Sharing the kinetic energy among the terms of the potential −1/√r + 0.5r + 4r^(3/2) + r² in two dimensions

In the continuum in two dimensions, H = −∇² + V(r) (ħ = 1, mass ½), with V(r) = −1/√r + 0.5r + 4r^(3/2) + r². Bound the lowest level E for |m| = 1, |m| = 2 and |m| = 4 by splitting H into four one-term problems. Errors, in brackets, are relative to the kinetic energy.

Bounds are rounded outwards (lower ones down, upper ones up), and the scaled levels ε are rounded down. Errors come from the printed numbers.

Give each term a share x of T = −∇². The lowest level of a sum is at least the sum of the lowest levels, which by scaling are ε/x^(1/3) for −1/√r, 0.5^(2/3) x^(1/3) ε for 0.5r, 4^(4/7) x^(3/7) ε for 4r^(3/2) and √x ε for r². Each ε is the level for coefficients of unit size. It depends on λ, where the centrifugal term is (λ² − ¼)/r². For r², ε = 2 + 2λ. Validated node counts bound ε from below in the other cases. The best shares make ⟨T⟩ equal in the pieces' own ground states. Next, λ²/r² can have its own shares y, so that a piece's kinetic part is proportional to x(−d²/dr² − 1/(4r²)) + yλ²/r², and its own λ is λ√(y/x). The best y make the pieces agree on ⟨1/r²⟩ too. Moments are uncertified, as is a piece's slack, which is its energy in the true state minus its lowest level. Errors are measured from the middle of the true level's interval.

For |m| = 1, λ = 1, and the true level has 8.184142 < E < 8.184143, ⟨T⟩ ≈ 4.21 and ⟨1/r²⟩ ≈ 2.18. With ε = −0.34284, 2.87209, 3.49335 and 4, equal shares give −0.544 + 1.140 + 4.258 + 2.000, or E ≥ 6.85 (32%), and ⟨T⟩ ≈ 0.726, 1.52, 7.30 and 4.00. Shares 0.0668, 0.0541, 0.6541 and 0.225 give −0.8450 + 0.6843 + 6.4308 + 1.8974, or E ≥ 8.167 (0.41%), with ⟨T⟩ ≈ 4.22, 4.22, 4.21 and 4.22, and ⟨1/r²⟩ ≈ 2.60, 2.24, 2.17 and 2.11. With both kinds of share:
term | x | y | own λ | ε | level | ⟨1/r²⟩ | share of slack
−1/√r | 0.04 | 0.0904 | 1.5033 | −0.286312 | −0.83718 | 2.18 | 76%
0.5r | 0.051 | 0.057 | 1.0572 | 2.93003 | 0.68450 | 2.18 | 4%
4r^(3/2) | 0.669 | 0.6436 | 0.98083 | 3.46381 | 6.43830 | 2.18 | 1%
r² | 0.24 | 0.209 | 0.93318 | 3.86636 | 1.89412 | 2.19 | 19%
This sums to E ≥ 8.1797 (0.11%), so y removes 74% of the error. The radial function r exp(−½(r/b)²) has ⟨H⟩ ≈ 2/b² − 0.919063/√b + 0.66467b + 6.43344b^(3/2) + 2b². At b = 0.689 that is 4.21300 − 1.10722 + 0.45796 + 3.67936 + 0.94944, so E ≤ 8.1926 (0.20%). The radial function r exp(−½(r/b)^1.9) has ⟨H⟩ ≈ 1.8070053/b² − 0.899031/√b + 0.6978253b + 6.934607b^(3/2) + 2.2159347b². At b = 0.655 that is 4.211888 − 1.110846 + 0.457076 + 3.676070 + 0.950691, so E ≤ 8.18488 (0.018%).

For |m| = 2, λ = 2, and the true level has 12.384571 < E < 12.384572, ⟨T⟩ ≈ 5.99 and ⟨1/r²⟩ ≈ 1.02. With ε = −0.248875, 3.8175, 4.98674 and 6, equal shares give −0.395 + 1.515 + 6.079 + 3.000, or E ≥ 10.19 (37%), and ⟨T⟩ ≈ 0.527, 2.02, 10.4 and 6.00. Shares 0.0404, 0.049, 0.6596 and 0.251 give −0.7253 + 0.8800 + 9.2130 + 3.0060, or E ≥ 12.373 (0.19%), with ⟨T⟩ ≈ 5.98, 5.99, 5.99 and 5.99, and ⟨1/r²⟩ ≈ 1.14, 1.04, 1.02 and 0.998. With both kinds of share:
term | x | y | own λ | ε | level | ⟨1/r²⟩
−1/√r | 0.021 | 0.049 | 3.0551 | −0.198585 | −0.71979 | 1.02
0.5r | 0.044 | 0.0512 | 2.1574 | 3.9556 | 0.87972 | 1.02
4r^(3/2) | 0.665 | 0.6588 | 1.9907 | 4.97315 | 9.22003 | 1.02
r² | 0.27 | 0.241 | 1.8895 | 5.77908 | 3.00290 | 1.02
This sums to E ≥ 12.3828 (0.030%), so y removes 85% of the error. The radial function r² exp(−½(r/b)^1.9) has ⟨H⟩ ≈ 2.6625333/b² − 0.782357/√b + 0.8806106b + 9.6664643b^(3/2) + 3.382785b². At b = 0.667 that is 5.984714 − 0.957948 + 0.587367 + 5.265704 + 1.504964, so E ≤ 12.38481 (0.0040%).

For |m| = 4, λ = 4, and the true level has 20.2191524 < E < 20.2191525, ⟨T⟩ ≈ 9.40 and ⟨1/r²⟩ ≈ 0.475. With ε = −0.170467, 5.42902, 7.78024 and 10, equal shares give −0.271 + 2.155 + 9.484 + 5.000, or E ≥ 16.36 (41%), and ⟨T⟩ ≈ 0.361, 2.87, 16.3 and 10.0. Shares 0.0217, 0.0423, 0.653 and 0.283 give −0.61116 + 1.19165 + 14.31213 + 5.31977, or E ≥ 20.2123 (0.073%), with ⟨T⟩ ≈ 9.39, 9.39, 9.39 and 9.40, and ⟨1/r²⟩ ≈ 0.508, 0.482, 0.475 and 0.470. With both kinds of share:
term | x | y | own λ | ε | level | ⟨1/r²⟩
−1/√r | 0.01 | 0.0243 | 6.2354 | −0.131006 | −0.608076 | 0.475
0.5r | 0.037 | 0.0436 | 4.3421 | 5.68031 | 1.192393 | 0.475
4r^(3/2) | 0.643 | 0.6551 | 4.0375 | 7.8308 | 14.310181 | 0.475
r² | 0.31 | 0.277 | 3.7811 | 9.56221 | 5.324013 | 0.475
This sums to E ≥ 20.21851 (0.0068%), so y removes 91% of the error. The radial function r⁴ exp(−½(r/b)^1.9) has ⟨H⟩ ≈ 4.3324619/b² − 0.66773343/√b + 1.1703608b + 14.6130074b^(3/2) + 5.7731586b². At b = 0.679 that is 9.3971293 − 0.8103418 + 0.7946750 + 8.1760637 + 2.6616628, so E ≤ 20.219189 (0.00039%).